The 4dδ level of CH⁶⁺ at R = 2.5 bohr

An electron in ℝ³ has H = −½Δ − 6/r_A − 1/r_B in atomic units, with A and B fixed 2.5 apart. In ξ = (r_A+r_B)/2.5 and η = (r_B−r_A)/2.5, 4dδ has axial angular momentum m = 2, one node in ξ and no node in η. We enclose the 4dδ eigenvalue E.

Bounds are rounded outwards (lower ones down, upper ones up). Gaps and percentages come from the printed numbers, unless stated otherwise.

At R = 0 the level is the 4d state of charge 7, at −49/32. At large R, 4dδ becomes A's n = 4 parabolic state with n₁ = 1, n₂ = 0, at −9/8.

With E = −(8/25)p², 2r_Ar_B(H−E) splits into
X = −∂(ξ²−1)∂ + 4/(ξ²−1) + p²(ξ²−1) − 17.5ξ on ξ > 1 and Y = −∂(1−η²)∂ + 4/(1−η²) + p²(1−η²) − 12.5η on |η| < 1.
Let α be X's second eigenvalue, and β Y's lowest. Both grow with p, and they cancel at the p of 4dδ. So any p and λ with α ≥ λ ≥ −β prove E ≥ −(8/25)p², and the reverse inequalities prove the reverse.

For a lower bound take p = 2.09 and λ = −5.6, and put ν = 17.5/2p = 875/209 and x = 4.18(ξ−1). Expand in Laguerre functions, f = x e^(−x/2) Σ cₖLₖ⁽²⁾(x), whose squared norms go as the binomials C(k+2,2). X is the diagonal 8.36(k+3/2) − ν(ν−1) − 17.5, plus D†D with D = x d/dx + x/2 − 666/209, minus 8.36/(x+8.36). D†D is a sum of squares that link neighbouring k. The last term is −1 plus more squares, since f²x/(x+8.36) is the minimum of (f−d)² + xd²/8.36 over a second series d with coefficients dₖ. Dropping the squares that reach k ≥ 3 can only lower X + 5.6. It leaves a diagonal tail ≥ 11.3 and this form, exact in the proof and rounded here:
−13.70c₀² − 16.02c₁² + 18.11c₂² + (2.187c₀ + 3c₁)² + 3(1.187c₁ + 4c₂)² + (c₀ − d₀)² + 3(c₁ − d₁)² + 6(c₂ − d₂)² + 0.3589(d₀ − d₁)² + 1.435(d₁ − d₂)².
Gaussian elimination, here and below on the exact form, gives the pivots 1.36 (d₀), −8.66 (c₀), 4.71 (d₁), 3.00 (c₁), 6.68 (d₂), 4.18 (c₂). Each negative one counts an eigenvalue under λ, and with one negative pivot, α ≥ −5.6.

On series Σ (2l+1)uₗPₗ⁽²⁾(η) of associated Legendre functions, Y − 5.6 has the form Σ C(l+2,4)[(2l+1)(l²+l−18.1)uₗ² + 12.5(l+3)(uₗ−uₗ₊₁)² + 4.3681(l+3)(l+4)(uₗ−uₗ₊₂)²/(2l+3)]. Dropping the squares that reach l ≥ 6 leaves a tail ≥ 23.9 and this symmetric 4×4 band matrix:
l | diagonal | to l+1 | to l+2 | pivot
2 | 20.72 | −62.5 | −18.72 | 20.7
3 | 325.9 | −375 | −101.9 | 137
4 | 1963 | −1313 | – | 591
5 | 5996 | – | – | 1410
With no negative pivot, β ≥ 5.6 and E ≥ −(8/25)(2.09)² ≥ −1.398.

For an upper bound keep every square, but set the coefficients with k ≥ 3 or l ≥ 6 to zero, which can only raise α and β. At p = 2.06, λ = −6 and ν = 875/206, X + 6 gives
−13.93c₀² − 17.08c₁² + 15.27c₂² + (2.248c₀ + 3c₁)² + 3(1.248c₁ + 4c₂)² + 6(0.2476c₂)² + (c₀ − d₀)² + 3(c₁ − d₁)² + 6(c₂ − d₂)² + 0.3641(d₀ − d₁)² + 1.456(d₁ − d₂)² + 3.641d₂²,
with pivots 1.36 (d₀), −8.62 (c₀), 4.73 (d₁), 2.69 (c₁), 10.3 (d₂), −13.8 (c₂), so α < −6. Y − 6 gives Σ C(l+2,4)[(2l+1)(l²+l−18.5)uₗ² + 12.5(l+3)(uₗ−uₗ₊₁)² + 4.2436(l+3)(l+4)(uₗ−uₗ₊₂)²/(2l+3)], which is about −4459 at (u₂, u₃, u₄, u₅) = (100, 28, 6, 1). So β < 6 and E < −1.357.

Keeping N Laguerre and L Legendre terms, and tuning p, gives these bounds on E. The spreads are the distances between the two bounds on α, and on β, at the true p.
N | L | α spread | β spread | lower | upper | gap/(−E) | time
0 | 0 | – | – | −2.96 | none | – | 6 ms
3 | 2 | 0.005 | 9 | −2.00 | −1.31 | 50% | 7 ms
3 | 4 | 0.005 | 0.3 | −1.389 | −1.369 | 1.5% | 7 ms
3 | 6 | 0.005 | 0.0009 | −1.37034 | −1.37001 | 0.024% | 7 ms
4 | 8 | 6×10⁻⁵ | 7×10⁻⁷ | −1.3701343 | −1.3701309 | 0.00025% | 7 ms
5 | 8 | 2×10⁻⁶ | 7×10⁻⁷ | −1.37013240 | −1.37013223 | 1.2×10⁻⁵% | 7 ms
6 | 10 | 1×10⁻⁷ | 2×10⁻¹⁰ | −1.3701322847 | −1.3701322775 | 5.3×10⁻⁷% | 8 ms
The first row, with no squares, solves 10p + 8.75/p − 76.5625/p² = 25. With long cuts but one whole group of squares omitted, the bound is −1.97 without 12.5(1−η) (44% too low), −1.65 without D†D (20% too low), −1.60 without p²(1−η²) (17% too low) and −1.390 without the differences of the dₖ (1.5% too low).

Uncertified, the eigenfunctions of X and Y for 4dδ have ⟨ξ⟩ = 2.203, ⟨ξ²⟩ = 5.775, ⟨η⟩ = 0.480 and ⟨η²⟩ = 0.307. So ⟨1/r_A⟩ = (4/5)(2.203 + 0.480)/(5.775 − 0.307) = 0.393, ⟨1/r_B⟩ = (4/5)(2.203 − 0.480)/(5.775 − 0.307) = 0.252. Their unrounded values give ⟨−½Δ⟩ = 1.24 and, by the virial theorem, dE/dR = 0.053.

Changing the number of ξ nodes from 1, cuts that reach a gap of 0.01% before rounding give:
level | ξ, η nodes | p | N | L | E
3dδ | 0, 0 | 2.7 | 2 | 7 | [−2.3516, −2.3513]
4dδ | 1, 0 | 2.1 | 4 | 6 | [−1.3702, −1.3701]
5dδ | 2, 0 | 1.7 | 5 | 6 | [−0.89641, −0.89638]
6dδ | 3, 0 | 1.4 | 7 | 6 | [−0.63179, −0.63178]
7dδ | 4, 0 | 1.2 | 11 | 5 | [−0.46916, −0.46911]
Written as −49/(2(n−δ)²), their midpoints have the quantum defects δ ≈ −0.228, −0.229, −0.228, −0.227 and −0.227.